An angle-dependent inverse-square term in three dimensions

(a) In polar coordinates in three dimensions, let K = −∇² − 4/r + V(θ)/r² with V = 7 − (1/4) cos θ − 9 cos²θ + (1/4) cos³θ (ħ²/2m = 1). Decide whether K is bounded below, and if so enclose its lowest energy E₀.
(b) As in (a), with V = 7 − (1/2) cos θ − 9 cos²θ + (1/4) cos³θ.
(c) As in (a), with V = 8 − 2 cos θ − 9 cos²θ + (1/4) cos³θ.

Bounds are rounded outwards (lower ones down, upper ones up). Gaps and percentages come from the rounded numbers as printed.

(a) Let Λ be the lowest level of the angular operator H = L² + V. The radial problem has Λ/r², so by Hardy's inequality K is bounded below if Λ > −1/4, and not if Λ < −1/4. The ground state of H has no node, so work among functions of θ alone. The angular Laplacian is Δψ = ψ″ + ψ′ cot θ, with weight sin θ. With c = cos θ ∈ [−1, 1], V = c³/4 − 9c² − c/4 + 7.

For real W(θ), integrating ‖ψ′ + Wψ‖² by parts gives H = A†A + U, with A = d/dθ + W and U = V + div W − W², where div W = W′ + W cot θ. As A†A ≥ 0, Λ ≥ inf U, and a number lies under U if the difference can be written with no negative term. With W = ac sin θ, U = a²c⁴ + c³/4 + (−a² + 3a − 9)c² − c/4 + 7 − a, and inf U is largest near a = 2.32. For W = (5c/2) sin θ,
  div W = 15c²/2 − 5/2 and W² = 25c²/4 − 25c⁴/4
  U = 25c⁴/4 + c³/4 − 31c²/4 − c/4 + 9/2
  U − 2 = 25c⁴/4 + c³/4 − 31c²/4 − c/4 + 5/2 = (25/4)(c² + c/50 − 5/8)² + (3/80)(c − 5/4)² + 9c²/400 ≥ 0
so Λ ≥ 2.

Take ψ = 1 + c/2 + 4c², so that ψ′ = (−8c − 1/2) sin θ. Averaging over the normalized measure, ⟨cⁿ⁺²⟩/⟨cⁿ⟩ = (n + 1)/(n + 3) and odd moments vanish, so ⟨c²⟩ = 1/3, ⟨c⁴⟩ = 1/5 and ⟨c⁶⟩ = 1/7. Then
  norm = ⟨16c⁴ + 4c³ + 33c²/4 + c + 1⟩ = 16/5 + 11/4 + 1 = 139/20
  kinetic = ⟨−64c⁴ − 8c³ + 255c²/4 + 8c + 1/4⟩ = −64/5 + 85/4 + 1/4 = 87/10
  potential = ⟨4c⁷ − 143c⁶ − 607c⁵/16 + 37c⁴ + 275c³/16 + 97c²/2 + 27c/4 + 7⟩ = −143/7 + 37/5 + 97/6 + 7 = 2129/210
and Λ ≤ (87/10 + 2129/210)/(139/20) = 7912/2919 < 2.711.

So K is bounded below. Its Friedrichs extension has E₀ = −16/(1 + 2√(Λ + 1/4))², which increases with Λ: E₀ ≥ −16/(1 + 2√(9/4))² = −1 and E₀ ≤ −16/(1 + 2√(34567/11676))² < −0.811.

So −1.000 ≤ E₀ ≤ −0.811, a gap of 23% of the binding energy. Numerically (uncertified) E₀ ≈ −0.8241. On the same scale the lower bound misses it by 21%, and the upper by 1.6%.

(b) With c = cos θ ∈ [−1, 1], V = c³/4 − 9c² − c/2 + 7.

With W = (kc² + bc + a) sin θ, U = k²c⁶ + 2bkc⁵ + (2ak + b² − k²)c⁴ + (2ab − 2bk + 4k + 1/4)c³ + (a² − 2ak − b² + 3b − 9)c² + (−2ab + 2a − 2k − 1/2)c − a² − b + 7, and inf U is largest near a = 0.407, b = 2.35 and k = −0.419. For W = (−c²/3 + 7c/3 + 1/3) sin θ,
  div W = −4c³/3 + 7c² + 4c/3 − 7/3 and W² = −c⁶/9 + 14c⁵/9 − 46c⁴/9 − 28c³/9 + 46c²/9 + 14c/9 + 1/9
  U = c⁶/9 − 14c⁵/9 + 46c⁴/9 + 73c³/36 − 64c²/9 − 13c/18 + 41/9
  U − 33/16 = (c − 5/6)²[(c + 5/6)²[(1 − c)(13/9 − c/9) + 58813/15876] + (1849/15876)(c + 34/129)²] + (1819/419904 − 7c/5832) ≥ 0
so Λ ≥ 33/16 > 2.062.

Take ψ = 1 + c + 4c², so that ψ′ = (−8c − 1) sin θ. Averaging over the normalized measure, ⟨cⁿ⁺²⟩/⟨cⁿ⟩ = (n + 1)/(n + 3) and odd moments vanish, so ⟨c²⟩ = 1/3, ⟨c⁴⟩ = 1/5 and ⟨c⁶⟩ = 1/7. Then
  norm = ⟨16c⁴ + 8c³ + 9c² + 2c + 1⟩ = 16/5 + 3 + 1 = 36/5
  kinetic = ⟨−64c⁴ − 16c³ + 63c² + 16c + 1⟩ = −64/5 + 21 + 1 = 46/5
  potential = ⟨4c⁷ − 142c⁶ − 311c⁵/4 + 55c⁴/2 + 135c³/4 + 53c² + 27c/2 + 7⟩ = −142/7 + 11/2 + 53/3 + 7 = 415/42
and Λ ≤ (46/5 + 415/42)/(36/5) = 4007/1512 < 2.651.

So K is bounded below. Its Friedrichs extension has E₀ = −16/(1 + 2√(Λ + 1/4))², which increases with Λ: E₀ ≥ −16/(1 + 2√(37/16))² = −16/(1 + √37/2)² > −0.980 and E₀ ≤ −16/(1 + 2√(4385/1512))² < −0.824.

So −0.980 ≤ E₀ ≤ −0.824, a gap of 18% of the binding energy. Numerically (uncertified) E₀ ≈ −0.8479. On the same scale the lower bound misses it by 16%, and the upper by 2.8%.

(c) With c = cos θ ∈ [−1, 1], V = c³/4 − 9c² − 2c + 8.

With W = (kc² + bc + a) sin θ, U = k²c⁶ + 2bkc⁵ + (2ak + b² − k²)c⁴ + (2ab − 2bk + 4k + 1/4)c³ + (a² − 2ak − b² + 3b − 9)c² + (−2ab + 2a − 2k − 2)c − a² − b + 8, and inf U is largest near a = 1.67, b = 1.68 and k = −0.799. For W = (−4c²/5 + 67c/40 + 67/40) sin θ,
  div W = −16c³/5 + 201c²/40 + 99c/20 − 67/40 and W² = −16c⁶/25 + 67c⁵/25 + 823c⁴/1600 − 6633c³/800 − 67c²/25 + 4489c/800 + 4489/1600
  U = 16c⁶/25 − 67c⁵/25 − 823c⁴/1600 + 4273c³/800 − 259c²/200 − 2129c/800 + 5631/1600
  U − 47/20 = (c + 1)(1 − c)[(c − 2/3)²[(c + 1)(37/15 − 16c/25) + 613/4800] + (47/2880 − 301c/21600)] ≥ 0
so Λ ≥ 47/20 = 2.35.

Take ψ = 1 + 4c + 5c², so that ψ′ = (−10c − 4) sin θ. Averaging over the normalized measure, ⟨cⁿ⁺²⟩/⟨cⁿ⟩ = (n + 1)/(n + 3) and odd moments vanish, so ⟨c²⟩ = 1/3, ⟨c⁴⟩ = 1/5 and ⟨c⁶⟩ = 1/7. Then
  norm = ⟨25c⁴ + 40c³ + 26c² + 8c + 1⟩ = 5 + 26/3 + 1 = 44/3
  kinetic = ⟨−100c⁴ − 80c³ + 84c² + 80c + 16⟩ = −20 + 28 + 16 = 24
  potential = ⟨25c⁷/4 − 215c⁶ − 807c⁵/2 − 112c⁴ + 785c³/4 + 183c² + 62c + 8⟩ = −215/7 − 112/5 + 61 + 8 = 556/35
and Λ ≤ (24 + 556/35)/(44/3) = 1047/385 < 2.720.

So K is bounded below. Its Friedrichs extension has E₀ = −16/(1 + 2√(Λ + 1/4))², which increases with Λ: E₀ ≥ −16/(1 + 2√(13/5))² > −0.897 and E₀ ≤ −16/(1 + 2√(4573/1540))² < −0.809.

So −0.897 ≤ E₀ ≤ −0.809, a gap of 10% of the binding energy. Numerically (uncertified) E₀ ≈ −0.8777. On the same scale the lower bound misses it by 2.2%, and the upper by 7.8%.